A particle in a convex quadrilateral

The vertices are A(0, 0), B(4, 0), C(2, 2) and D(0, 1). Bound the lowest eigenvalue λ of the continuum −∇² with hard walls.

Bounds are rounded outwards (lower ones down, upper ones up), and mean energies are rounded up. Gaps and errors come from the printed bounds.

Each side has a linear function d that vanishes on it, and a point's distance from it is d/|∇d|.

side | function | length | value at (3/2, 1) | length/distance
AB | d₁ = y | 4 | 1 | 4
BC | d₂ = 4 − x − y | 2√2 | 3/2 | 8/3
CD | d₃ = x + 2 − 2y | √5 | 3/2 | 10/3
DA | d₄ = x | 1 | 3/2 | 2/3

The area is S = 5, the perimeter P = 10.0645, and the last column adds up to Q = 10.667. As 3d₁ + d₂ + d₃ = 6, the inradius is R ≤ 6/(3 + √2 + √5) ≤ 0.9023. With j = 2.4048255… the first zero of J₀, the classical inequalities for convex regions give:

name | inequality | bound
Hersch | λ ≥ (π/2R)² | 3.030
Makai | λ ≥ (πP/4S)² | 2.499
Faber–Krahn | λ ≥ πj²/S | 3.633
Pólya–Szegő | λ ≤ j²Q/2S | 6.169
Pólya | λ ≤ (πP/2S)² | 9.998

Next, |∇ψ|² = (1/10)(∂xψ − 3∂yψ)² + (1/10)(3∂xψ + ∂yψ)². The longest chords in these directions are (2/3)×(1, −3) (between C and (8/3, 0)) and 1×(3, 1) (between A and (3, 1)). On a chord t×v, the squared derivative along v costs at least π²/t², so λ ≥ π²(9/40 + 1/10) ≥ 3.207.

Barta's bound is the infimum of −∇²φ/φ for a positive φ. With φ = d₁ d₂^0.8 d₃^0.6 d₄^0.7 that ratio is

0.32/d₂² + 1.2/d₃² + 0.21/d₄² + 1.6/(d₁d₂) + 2.4/(d₁d₃) − 0.96/(d₂d₃) + 1.12/(d₂d₄) − 0.84/(d₃d₄).

Exact Bernstein coefficients on 16 triangles show it to be at least 3.07. At (1.6, 0.9), where d = (0.9, 1.5, 1.8, 1.6), it is 3.081. This bound is below Faber–Krahn's.

Crouzeix–Raviart elements prove λ₂ ≥ 8.84, so Temple's bound is mean − variance/(8.84 − mean). The trial states are d₁d₂d₃d₄ times a polynomial. The mean energy and variance below belong to the polynomial that is best for Temple, and Rayleigh's upper bound has its own.

degree | terms | mean | variance | Temple | Rayleigh | gap/Rayleigh | time
0 | 1 | 6.076 | 28.9 | no bound | 6.076 | – | 6 ms
1 | 3 | 4.973 | 2.414 | 4.348 | 4.956 | 12% | 8 ms
2 | 6 | 4.9311 | 0.726 | 4.745 | 4.916 | 3.5% | 9 ms
4 | 15 | 5.013 | 0.649 | 4.843 | 4.899 | 1.1% | 20 ms
6 | 28 | 4.997 | 0.473 | 4.873 | 4.897 | 0.49% | 30 ms
8 | 45 | 4.985 | 0.399 | 4.881 | 4.89675 | 0.32% | 40 ms

Lehmann–Goerisch with 426 quintic finite-element functions gives 4.896627 ≤ λ ≤ 4.896628. Measured from the latter, Temple's error at degree 8 is about 130 times Rayleigh's. At D, with 116.6°, ψ grows as r^1.54, but these polynomials as r².